Ground-state bootstrap of a Kerr oscillator

A bosonic mode a has, with no cut-off on the number of quanta,
  H = 0.25a†³a³ + 0.5a†²a² − a†a − 0.25(a†³a + a†a³).
Bound its lowest eigenvalue E₀ on both sides.

Bounds, including derived ones, are rounded outwards (lower ones down, upper ones up). Widths and growth factors come from the printed numbers, and keep two significant digits.

Means are taken in a ground state, averaged over a → −a and complex conjugation, so they are real. The equation of motion is
  [a, H] = 0.75a†²a³ − 0.75a†²a + a†a² − 0.25a³ − a
For y(m, n) = ⟨a†ᵐaⁿ⟩, stationarity is the recursion
  0.75(m − n) y(m + 2, n + 2) − 0.25(m − 3n) y(m + 2, n) + 0.25(m − n)(3m + 3n + 1) y(m + 1, n + 1) − 0.25(3m − n) y(m, n + 2) + 0.75n(n − 1) y(m + 1, n − 1) + 0.25(m − n)(m² + mn + n² − m − n − 4) y(m, n) − 0.75m(m − 1) y(m − 1, n + 1) + 0.25n(n − 2)(n − 1) y(m, n − 2) − 0.25m(m − 2)(m − 1) y(m − 2, n) = 0
Some of its first cases, as ⟨[O, H]⟩ = 0, are
  O = a²: 1.5⟨a†²a⁴⟩ − 0.5⟨a⁴⟩ + 3.5⟨a†a³⟩ − 1.5⟨a†²a²⟩ − ⟨a²⟩ − 1.5⟨a†a⟩ = 0
  O = a†a³: 1.5⟨a†³a⁵⟩ + 6.5⟨a†²a⁴⟩ − 2⟨a†³a³⟩ + 2.5⟨a†a³⟩ − 4.5⟨a†²a²⟩ − 1.5⟨a†a⟩ = 0
  O = a⁴: 3⟨a†²a⁶⟩ − ⟨a⁶⟩ + 13⟨a†a⁵⟩ − 3⟨a†²a⁴⟩ + 8⟨a⁴⟩ − 9⟨a†a³⟩ − 6⟨a²⟩ = 0
  O = a†a⁵: 3⟨a†³a⁷⟩ − 0.5⟨a†a⁷⟩ + 19⟨a†²a⁶⟩ − 3.5⟨a†³a⁵⟩ + 21⟨a†a⁵⟩ − 15⟨a†²a⁴⟩ − 15⟨a†a³⟩ = 0
No operator lowers the ground energy, so ⟨O†[H, O]⟩ ≥ 0:
  O = a: −0.75⟨a†³a³⟩ + ⟨a†a³⟩ − ⟨a†²a²⟩ + ⟨a†a⟩ ≥ 0
  O = a†: 0.75⟨a†³a³⟩ − ⟨a†a³⟩ + 3.25⟨a†²a²⟩ − 1.5⟨a²⟩ + ⟨a†a⟩ − 1 ≥ 0
  O = a†a: ⟨a†a³⟩ ≥ 0
  O = a²: −1.5⟨a†⁴a⁴⟩ + 2⟨a†²a⁴⟩ − 3.5⟨a†³a³⟩ + 1.5⟨a†a³⟩ + ⟨a†²a²⟩ ≥ 0
  O = a†²: 1.5⟨a†⁴a⁴⟩ − 2⟨a†²a⁴⟩ + 15.5⟨a†³a³⟩ − 11.5⟨a†a³⟩ + 38⟨a†²a²⟩ − 12⟨a²⟩ + 17⟨a†a⟩ − 2 ≥ 0

For a short certificate, H equals −1.41 + Σ v†Gv, where the positive pivots of G's Gaussian elimination show that it is a sum of squares:
  v = (a², a†a, a†², 1), G = [0.00111, −0.0124, 0.00165, 0.0202; −0.0124, 0.49, −0.0656, −0.8225005; 0.00165, −0.0656, 0.00889, 0.11002; 0.0202, −0.8225005, 0.11002, 1.391779], pivots ≈ 0.0011, 0.35, 1.1×10⁻⁴, 0.011
    v†Gv = 0.00165(a†⁴ + a⁴) − 0.078(a†³a + a†a³) + 0.5a†²a² − 0.00098(a†² + a²) − 1.119441a†a + 1.409559
  v = (a³, a, a†), G = [0.25, −0.172, −0.00165; −0.172, 0.119, 0.00098; −0.00165, 0.00098, 0.000441], pivots ≈ 0.25, 6.6×10⁻⁴, 3.9×10⁻⁴
    v†Gv = 0.25a†³a³ − 0.00165(a†⁴ + a⁴) − 0.172(a†³a + a†a³) + 0.00098(a†² + a²) + 0.119441a†a + 0.000441
So E₀ ≥ −1.41.

By themselves, squares O†O with O above degree 3 add nothing, since their leading terms can't cancel. They count in the rows that impose both ⟨O†O⟩ ≥ 0 and ⟨O†[H, O]⟩ ≥ 0. The table has the least and greatest ⟨H⟩ that the constraints allow, for all O up to a degree, from exactly checked semidefinite duals. The width between them is relative to 0.580, the best upper bound's gain over the best coherent state, whose energy is about −0.770.

constraints | free moments | lower | upper | width | seconds
squares only | 9 | −1.396 | none | — | 0.02
both, degree 3 | 11 | −1.396 | −1.088 | 0.53 | 0.06
both, degree 4 | 14 | −1.35000 | −1.174 | 0.30 | 0.08
both, degree 5 | 17 | −1.349530732 | −1.34862 | 0.0016 | 0.1
both, degree 6 | 20 | −1.349530732 | −1.349530731 | 1.7×10⁻⁹ | 0.3

A trial state with 70 oscillator states gives E₀ ≤ −1.349530731. With constraints left out at degree 5, and a looser tolerance that alone can cost up to 6×10⁻⁹, each bound's distance from the opposite end of the best interval, [−1.349530732, −1.349530731], grows by the factor in brackets:

restriction | lower | upper
O above degree 3 only annihilates | −1.388 (×3.8×10⁷) | −1.212 (×150)
O above degree 3 has at most one creation operator | −1.3539 (×4.4×10⁶) | −1.213 (×150)
⟨O†[H, O]⟩ ≥ 0 only to degree 4, stationarity kept | −1.349530792 (×61) | −1.214 (×150)
⟨O†O⟩ only to degree 4 | −1.3495344 (×3700) | −1.3463 (×3.5)

With ⟨H⟩ at most the trial state's energy, the constraints bound other means, beside uncertified values.

mean of | certified at degree 5 | an optimum with squares only
a†a | [2.08131, 2.08132] | 1.78
a†²a² | [2.41293, 2.41294] | 1.58
a†² + a² | [1.40357, 1.40358] | 1.35

The best coherent state, rounded to a = 1.1, gives E₀ ≤ −0.767. On the Fock states |2⟩, |4⟩, |6⟩,
  H = [−1, −√3, 0; −√3, 8, −√30; 0, −√30, 39],
and the vector (1, 0.2, 0.03) gives E₀ ≤ −1.3483. The ratio ⟨a†²a²⟩/⟨a†a⟩² is in [0.5570, 0.5571], so the number distribution is narrower than Poisson's.